The vertical singlet–triplet gap of GeF₂, by partitioning

GeF₂ lies in the yz plane, with z pointing from Ge along the bisector of its two equal bonds. It has Ge–F = 1.76 Å and ∠FGeF = 97°. Ĥ is the Coulomb Hamiltonian of 14 electrons (36 more are frozen) in 10 orbitals: 10a₁² 6b₂² 11a₁² 4b₁² 2a₂² 7b₂² 12a₁² of Hartree–Fock (RHF) in cc-pVDZ, and the 3 virtual combinations closest to the STO-3G space. Its rounded integrals define a finite-basis problem, not the continuum one. Energies are in mEh, with totals counted from E(RHF) = −2274.289 Eh. The Fock levels are 10a₁ −749 (66% on F), 6b₂ −652 (87% on F), 11a₁ −640 (93% on F), 4b₁ −631 (91% on F), 2a₂ −607 (100% on F), 7b₂ −597 (100% on F), 12a₁ −433 (75% on Ge), 5b₁ 89 (91% on Ge), 8b₂ 285 (82% on Ge) and 13a₁ 342 (75% on Ge). Percentages are uncertified weights of orbitals on sets of like atoms and, below, of vectors in excitations i → a of the RHF determinant (only the largest are listed). The active orbitals are then relaxed to minimize the mean energy of the two states below (CASSCF), and keep their names.

Bound G = E(triplet) − E(singlet) between the lowest states of each spin in these orbitals (labels in C₂v), from growing sets of perturbatively selected configurations. Bounds are rounded outwards. Widths are taken from the printed bounds; other table entries, intermediate steps and diagnostics use unrounded values.

As an exception, the bounds on G come from the printed bounds on the two energies. The Ritz bound U is rounded up.

Each set starts from the heaviest configuration in its spin's lowest state, as found by an untimed diagonalization. The kept configurations give a Ritz bound U, with residual r. Replacing Ĥ's block among the others by anything smaller gives a lower bound, as a small Schur complement. Two choices are a flat floor q, and a scaled diagonal U + κ(D − U), with D each configuration's mean energy. The best q and κ are found from that whole block, and proved by Cholesky factorizations. For small r, the scaled bound is usually about U − e₂/κ, where e₂ = Σr²/(D − U) is the second-order correction.

The singlet (1294 ¹A₁ states) starts from RHF's occupations. Its largest second-order terms are 9.25 (12a₁² → 5b₁²), 6.14 (10a₁ 6b₂ → 8b₂ 13a₁) and 3.65 (6b₂² → 8b₂²). With a residual norm of 326.06 and q = 296, the flat bound is 150.39 − √(145.61² + 326.06²) ≈ −206.8.
kept | ms | U | ‖r‖ | q | flat bound | e₂ | κ | scaled bound | state that limits κ
1 | 1400 | 4.8 | 326 | 296 | −206.8 | 68.8 | 0.47 | −116.6 | 49% 4b₁ → 5b₁
7 | 970 | −15.6 | 288 | 303 | −189.2 | 46.5 | 0.49 | −102.5 | 34% 4b₁ → 5b₁
25 | 1100 | −38.7 | 199 | 355 | −132.3 | 21.3 | 0.51 | −80.6 | 39% 2a₂² → 5b₁²
90 | 1100 | −57.4 | 88.4 | 649 | −75.2 | 2.88 | 0.52 | −64.3 | 33% 11a₁² → 5b₁²
239 | 1400 | −59.5 | 41.0 | 660 | −62.4 | 0.533 | 0.53 | −60.7 | 35% 11a₁² → 5b₁²
584 | 2000 | −60.071 | 11.4 | 1114 | −60.226 | 0.0321 | 0.70 | −60.124 | 46% 11a₁ 7b₂ 12a₁ → 5b₁² 8b₂
With 239 kept, the scaled bound is 0.60 under the uncertified −60.100, and the flat one 2.3. Plain U − e₂ is no bound: with 25 kept it gives −60.0, above that −60.100.

The triplet (1748 ³B₁ states) starts from 12a₁ → 5b₁. Its largest second-order terms are 6.41 (10a₁ 6b₂ 12a₁ → 5b₁ 8b₂ 13a₁), 3.93 (10a₁ 6b₂ → 5b₁ 8b₂) and 3.92 (6b₂ 12a₁ → 5b₁ 8b₂). With a residual norm of 318.80 and q = 284, the flat bound is 202.59 − √(81.41² + 318.80²) ≈ −126.5.
kept | ms | U | ‖r‖ | q | flat bound | e₂ | κ | scaled bound | state that limits κ
1 | 3100 | 121.2 | 319 | 284 | −126.5 | 64.8 | 0.40 | −9.4 | 81% 11a₁ → 5b₁
14 | 3100 | 108.4 | 291 | 287 | −120.1 | 49.9 | 0.42 | 1.1 | 79% 11a₁ → 5b₁
28 | 3100 | 90.1 | 220 | 647 | 3.9 | 26.5 | 0.49 | 33.3 | 34% 2a₂ 7b₂ → 5b₁²
107 | 2500 | 67.6 | 93.6 | 702 | 47.8 | 3.60 | 0.55 | 60.0 | 41% 11a₁ 4b₁ → 5b₁²
311 | 2500 | 64.8 | 44.4 | 711 | 60.4 | 0.644 | 0.66 | 63.6 | 21% 2a₂ 7b₂ → 5b₁²
787 | 4500 | 64.097 | 10.1 | 793 | 63.656 | 0.0281 | 0.71 | 64.052 | 24% 4b₁ 7b₂² → 5b₁² 13a₁
With 311 kept, the scaled bound is 0.47 under the uncertified 64.070, and the flat one 3.7. Ignoring the signs outside the kept 311, as Gershgorin's discs do, would cut κ from 0.66 to −0.68.

Factorizations show that no other symmetry of either spin in this space falls below its bound. Row by row, with the better lower bound, G lies in [−14.2, 237.8], [16.7, 210.9], [72.0, 170.7], [117.4, 131.9], [123.1, 125.5] and [124.123, 124.221]. The last is [3.3775, 3.3803] eV, with a width of 0.079% of the uncertified |G| = 124.2 mEh. In this space the singlet is lower, as row 2 is the first to show.

Varying ∠FGeF, with new orbitals and about 45% kept:
∠FGeF | singlet | energy | triplet | energy | G
90° | ¹A₁, 95% RHF's occupations | [−58.066, −58.013] | ³B₁, 96% 12a₁ → 5b₁ | [70.988, 71.030] | [129.001, 129.096]
97° | ¹A₁, 94% RHF's occupations | [−60.124, −60.071] | ³B₁, 96% 12a₁ → 5b₁ | [64.052, 64.097] | [124.123, 124.221]
110° | ¹A₁, 94% RHF's occupations | [−55.117, −55.064] | ³B₁, 96% 12a₁ → 5b₁ | [58.702, 58.749] | [113.766, 113.866]
130° | ¹A₁, 93% RHF's occupations | [−33.029, −32.972] | ³B₁, 96% 12a₁ → 5b₁ | [62.868, 62.917] | [95.840, 95.946]
150° | ¹A₁, 92% RHF's occupations | [−3.303, −3.229] | ³B₁, 96% 12a₁ → 5b₁ | [76.220, 76.274] | [79.449, 79.577]
170° | ¹A₁, 91% RHF's occupations | [19.99, 20.11] | ³B₁, 96% 12a₁ → 5b₁ | [91.498, 91.560] | [71.388, 71.570]

So G falls at each step from 90° to 170°.